Josephson-coupled rotors on a tree of five sites

Each site has an angle θᵢ of period 2π, with Lᵢ = −i∂/∂θᵢ and θᵢⱼ = θᵢ − θⱼ. Enclose the lowest eigenvalue E₀ of
  (a) H = 3L₁² + 2L₂² + 2L₃² + L₄² + 2L₅² − 60 cos θ₁₂ − 8 cos θ₂₃ − 60 cos θ₂₄ − 60 cos θ₄₅
  (b) H = 3L₁² + L₂² + 3L₃² + 3L₄² + 3L₅² − 40 cos θ₁₂ − 40 cos θ₂₃ − 6 cos θ₂₄ − 12 cos θ₄₅
  (c) H = L₁² + L₂² + L₃² + L₄² + L₅² − 60 cos θ₁₂ − 60 cos θ₂₃ − 60 cos θ₂₄ − 60 cos θ₄₅
  (d) H = 2L₁² + L₂² + 2L₃² + 3L₄² + 2L₅² − 20 cos θ₁₂ − 20 cos θ₂₃ − 16 cos θ₂₄ − 20 cos θ₄₅

Bounds are rounded outwards (lower ones down, upper ones up). Percentages come from the rounded numbers as printed.

(a) For positive ψ, the least value of Hψ/ψ is a lower bound (Barta). Take ln ψ = 2 cos θ₁₂ + (1/2) cos θ₂₃ + 2 cos θ₂₄ + (5/2) cos θ₄₅. With aᵢⱼ for its coefficients and sᵢ = Σⱼ aᵢⱼ, Lᵢ²ψ/ψ = Σⱼ aᵢⱼ cos θᵢⱼ − (Σⱼ aᵢⱼ sin θᵢⱼ)², and by Cauchy–Schwarz the square is at most sᵢΣⱼ aᵢⱼ sin²θᵢⱼ. The sites have s = 2, 9/2, 1/2, 9/2, 5/2. For H = Σ CᵢLᵢ² − Σ Jᵢⱼ cos θᵢⱼ, a bond with cosine c then contributes at least −aᵢⱼ(Cᵢsᵢ + Cⱼsⱼ)(1 − c²) − [Jᵢⱼ − aᵢⱼ(Cᵢ + Cⱼ)]c:
  1–2: −30(1 − c²) − 50c ≥ −305/6, at c = 5/6
  2–3: −5(1 − c²) − 6c ≥ −34/5, at c = 3/5
  2–4: −27(1 − c²) − 54c ≥ −54, at c = 1
  4–5: −(95/4)(1 − c²) − (105/2)c ≥ −105/2, at c = 1
Adding the minima, E₀ ≥ −2462/15 ≥ −164.1334.

For an upper bound, take cos⁸(θ₁₂/2) cos⁴(θ₂₃/2) cos¹²(θ₂₄/2) cos¹²(θ₄₅/2). These bonds form a tree, so their angles are independent. A power n has ⟨cos θ⟩ = n/(n + 1), and adds n²/(8n − 4) to ⟨L²⟩ at each end. So ⟨H⟩ = 5·(16/15) + 4·(4/7) + 3·(36/23) + 3·(36/23) − 60·(8/9) − 8·(4/5) − 60·(12/13) − 60·(12/13) ≤ −153.4922.

Hence −164.1334 ≤ E₀ ≤ −153.4922, a gap of 31% of the trial energy's height above the classical minimum (188 − 153.4922 = 34.5078).

(b) Take ln ψ = 2 cos θ₁₂ + 2 cos θ₂₃ + (1/2) cos θ₂₄ + (1/2) cos θ₄₅. The sites have s = 2, 9/2, 2, 1, 1/2. The bonds give
  1–2, 2–3: −21(1 − c²) − 32c ≥ −697/21, at c = 16/21
  2–4: −(15/4)(1 − c²) − 4c ≥ −289/60, at c = 8/15
  4–5: −(9/4)(1 − c²) − 9c ≥ −9, at c = 1
Adding the minima, E₀ ≥ −80.1977.

For an upper bound, take cos⁸(θ₁₂/2) cos⁸(θ₂₃/2) cos²(θ₂₄/2) cos⁴(θ₄₅/2). So ⟨H⟩ = 4·(16/15) + 4·(16/15) + 4·(1/3) + 6·(4/7) − 40·(8/9) − 40·(8/9) − 6·(2/3) − 12·(4/5) ≤ −71.4158.

Hence −80.1977 ≤ E₀ ≤ −71.4158, a gap of 33% of the trial energy's height above the classical minimum (98 − 71.4158 = 26.5842).

(c) Take ln ψ = 3 cos θ₁₂ + (5/2) cos θ₂₃ + 2 cos θ₂₄ + (7/2) cos θ₄₅. The sites have s = 3, 15/2, 5/2, 11/2, 7/2. The bonds give
  1–2: −(63/2)(1 − c²) − 54c ≥ −765/14, at c = 6/7
  2–3: −25(1 − c²) − 55c ≥ −55, at c = 1
  2–4: −26(1 − c²) − 56c ≥ −56, at c = 1
  4–5: −(63/2)(1 − c²) − 53c ≥ −3389/63, at c = 53/63
Adding the minima, E₀ ≥ −219.4366.

For an upper bound, take cos¹⁴(θ₁₂/2) cos¹⁴(θ₂₃/2) cos¹⁴(θ₂₄/2) cos¹⁴(θ₄₅/2). So ⟨H⟩ = 2·(49/27) + 2·(49/27) + 2·(49/27) + 2·(49/27) − 60·(14/15) − 60·(14/15) − 60·(14/15) − 60·(14/15) = −5656/27 ≤ −209.4814.

Hence −219.4366 ≤ E₀ ≤ −209.4814, a gap of 33% of the trial energy's height above the classical minimum (240 − 209.4814 = 30.5186).

(d) Take ln ψ = (3/2) cos θ₁₂ + (3/2) cos θ₂₃ + (1/2) cos θ₂₄ + cos θ₄₅. The sites have s = 3/2, 7/2, 3/2, 3/2, 1. The bonds give
  1–2, 2–3: −(39/4)(1 − c²) − (31/2)c ≥ −1241/78, at c = 31/39
  2–4: −4(1 − c²) − 14c ≥ −14, at c = 1
  4–5: −(13/2)(1 − c²) − 15c ≥ −15, at c = 1
Adding the minima, E₀ ≥ −2372/39 ≥ −60.8206.

For an upper bound, take cos⁶(θ₁₂/2) cos⁶(θ₂₃/2) cos⁴(θ₂₄/2) cos⁴(θ₄₅/2). So ⟨H⟩ = 3·(9/11) + 3·(9/11) + 4·(4/7) + 5·(4/7) − 20·(6/7) − 20·(6/7) − 16·(4/5) − 20·(4/5) ≤ −53.0337.

Hence −60.8206 ≤ E₀ ≤ −53.0337, a gap of 34% of the trial energy's height above the classical minimum (76 − 53.0337 = 22.9663).